Finite-size gap criteria for a qutrit chain with a matrix-product ground state

On an infinite chain with the states |0⟩, |1⟩, |2⟩, Ω has amplitudes ⋯A(s₁)A(s₂)⋯, where
A(0) = [[1,1], [−2,1]]
A(1) = [[2,−1], [1,1]]
A(2) = [[2,−2], [−2,−2]]
In H = Σhᵢ, each h projects 2 adjacent sites on the kernel of their density matrix in Ω. Bound the bulk gap Δ.

All bounds are rounded outwards (lower ones down, upper ones up). The percentage width comes from the printed bounds, as does the percentage after “at least”, which is rounded down.

The entries of A(s₁)A(s₂) give the 2-site states that occur in Ω:
(1,1): −|00⟩ + 3|01⟩ + 4|10⟩ + 3|11⟩ + 6|12⟩ + 6|20⟩ + 2|21⟩ + 8|22⟩
(1,2): 2|00⟩ − 4|02⟩ + |10⟩ − 3|11⟩ − 2|12⟩ − 4|21⟩
(2,1): −4|00⟩ − 3|01⟩ − 6|02⟩ − |10⟩ + 3|11⟩ + 2|20⟩ − 6|21⟩
(2,2): −|00⟩ + 3|01⟩ + 2|02⟩ + 2|10⟩ − 4|12⟩ − 4|20⟩ + 8|22⟩
They span 4 of 9 dimensions. Products of length 2 span all 2×2 matrices and 3 sites have exactly 4 zero-energy states. So on any longer stretch those differ only by their end indices, and Ω is the infinite chain's only one. The range of h is the orthogonal complement, spanned by these vectors:
2|00⟩ − 2|01⟩ + 2|10⟩ + 2|11⟩ − |20⟩
2|00⟩ + 2|01⟩ − 2|10⟩ + 2|11⟩ − |21⟩
2|01⟩ + 3|02⟩ + 2|10⟩ + 2|11⟩ − 4|12⟩ + 4|20⟩ − 2|21⟩ − 2|22⟩
2|01⟩ − 3|02⟩ + 2|11⟩ − 5|12⟩ + 3|20⟩ + 4|21⟩ − |22⟩
2|00⟩ − 6|01⟩ − 4|10⟩ − 2|11⟩ − |12⟩ + 2|20⟩ + 2|21⟩ + 4|22⟩

H² is H plus anticommutators, and only those of overlapping terms can be negative. Projectors obey {h₁,h₂} ≥ −c(h₁ + h₂), where c² is the largest eigenvalue x < 1 of h₁h₂. Its distinct blocks with such an x above 0:
On the 27 states connected to |000⟩ h₁ and h₂ have ranks 15 and 15; x = 0.3586
So c ≤ 0.599: H² ≥ (1 − 2c)H has coefficient −0.198 and fails.

Finite-size criteria. Let εₘ be the least nonzero level of m consecutive terms. Here ε₅ ≥ 0.2105, so for weights wⱼ the translates of (Σwⱼhⱼ)² sum to at least ε₅(Σwⱼ)²H/5, by Cauchy–Schwarz. That sum counts the products of terms n apart with weight qₙ = Σwⱼwⱼ₊ₙ. Compared with q₁H², it lacks only products of commuting terms, which are ≥ 0, and h² = h bounds its excess.
Knabe's flat weights: w = (1, 1, 1, 1, 1), q = (5, 4, 3, 2, 1), so 4H² + H ≥ (5²/5)·0.2105H, and Δ ≥ 0.0131.
Gosset and Mozgunov's j(m + 1 − j): w = (5, 8, 9, 8, 5), q = (259, 224, 154, 80, 25), so 224H² + 35H ≥ (35²/5)·0.2105H, and Δ ≥ 0.0739.

The transfer map E(X) = ΣA(s)XA(s)ᵀ is [[9,−5,−5,6], [−4,−1,1,4], [−4,1,−1,4], [9,3,3,6]] on X₁₁,X₁₂,X₂₁,X₂₂. From (x + 8)(x + 2)(x − 8)(x − 15) = 0 its top eigenvalue is λ = 15, with left eigenvector L = [[111,−27], [−27,50]] and right R = diag(1, 1). The next in modulus is 8, so the correlation length is 1.59.

One site has density matrix [[526,142,370], [142,601,520], [370,520,1288]]/2415. A single mode Σₓe^(ikx)(Oₓ − ⟨O⟩)Ω is orthogonal to Ω, so Δ is at most its energy f/S, where f and S are the Fourier sums over all x of ⟨O₀†HOₓ⟩ and of the connected Cₓ = ⟨O₀†Oₓ⟩. Cₓ and S come from unrounded values:
O | ⟨O⟩ | C₀, C₁, C₂ | f | k | S | Δ ≤
|0⟩⟨0| | 0.218 | 0.170, −0.0116, 0.00723 | 0.2334 + 0.01428 cos k | π | 0.2231 | 0.983
|0⟩⟨1| | 0.0588 | 0.245, 0.0547, −0.000794 | 0.250 + 0.0642 cos k | 0 | 0.365 | 0.861
|0⟩⟨2| | 74/483 | 0.510, −0.0362, 0.0502 | 0.553 + 0.00813 cos k | π | 0.756 | 0.721
|1⟩⟨0| | 0.0588 | 0.214, 0.0547, −0.000794 | 0.2355 + 0.05049 cos k | 0 | 0.3343 | 0.856
|1⟩⟨1| | 0.249 | 0.187, −0.00777, 0.00517 | 0.2695 + 0.006639 cos k | π | 0.2231 | 1.18
|1⟩⟨2| | 104/483 | 0.487, 0.0298, 0.0479 | 0.5806 + 0.001293 cos k | 0 | 0.7034 | 0.828
|2⟩⟨0| | 74/483 | 0.194, −0.0362, 0.0502 | 0.1677 − 0.01563 cos k | π | 0.4404 | 0.417
|2⟩⟨1| | 104/483 | 0.202, 0.0298, 0.0479 | 0.190 + 0.00922 cos k | 0 | 0.419 | 0.476
|2⟩⟨2| | 8/15 | 56/225, 0, 0 | 0.408 − 0.0853 cos k | 0 | 56/225 | 1.30
Optimizing a plane wave of one tensor B that replaces the A's on 1, 2, 3, 4, 5 sites (8, 24, 72, 216, 648 parameters, 3 s) gives Δ ≤ 0.142, 0.140, 0.139, 0.139, 0.139 at k = π.

The lower bounds from each length follow. A semidefinite program also finds a γ for which H² − γH splits into positive m-term pieces and positive distant products, so Δ ≥ γ.
m | largest matrix | εₘ ≥ | Knabe | Gosset–Mozgunov | unknowns in the program | γ | seconds
2 | 27 | 0.4011 | none | none | 15 | fails (≈ −0.090) | 0.01
3 | 81 | 0.2972 | none | none | 276 | 0.0907 | 0.1
4 | 243 | 0.2438 | none | 0.0521 | 3003 | 0.125 | 9.9
5 | 729 | 0.2105 | 0.0131 | 0.0739 | – | not run | 0.6

So 0.125 ≤ Δ ≤ 0.139, a width of 10% of the upper bound. The level ε₅ exceeds Δ by at least 51%.

Multiplying A(1) by t and rebuilding h gives these brackets, from γ on 3 terms and B on 4 sites:
t | correlation length | Δ
1/3 | 3.34 | 0 to 0.00992
1/2 | 2.87 | 0.00991 to 0.0268
1 | 1.59 | 0.0907 to 0.139
2 | 0.772 | 0.0605 to 0.0778
3 | 1.57 | 0 to 0.0149
So t = 1 has a larger gap than t = 2, despite its longer correlation length.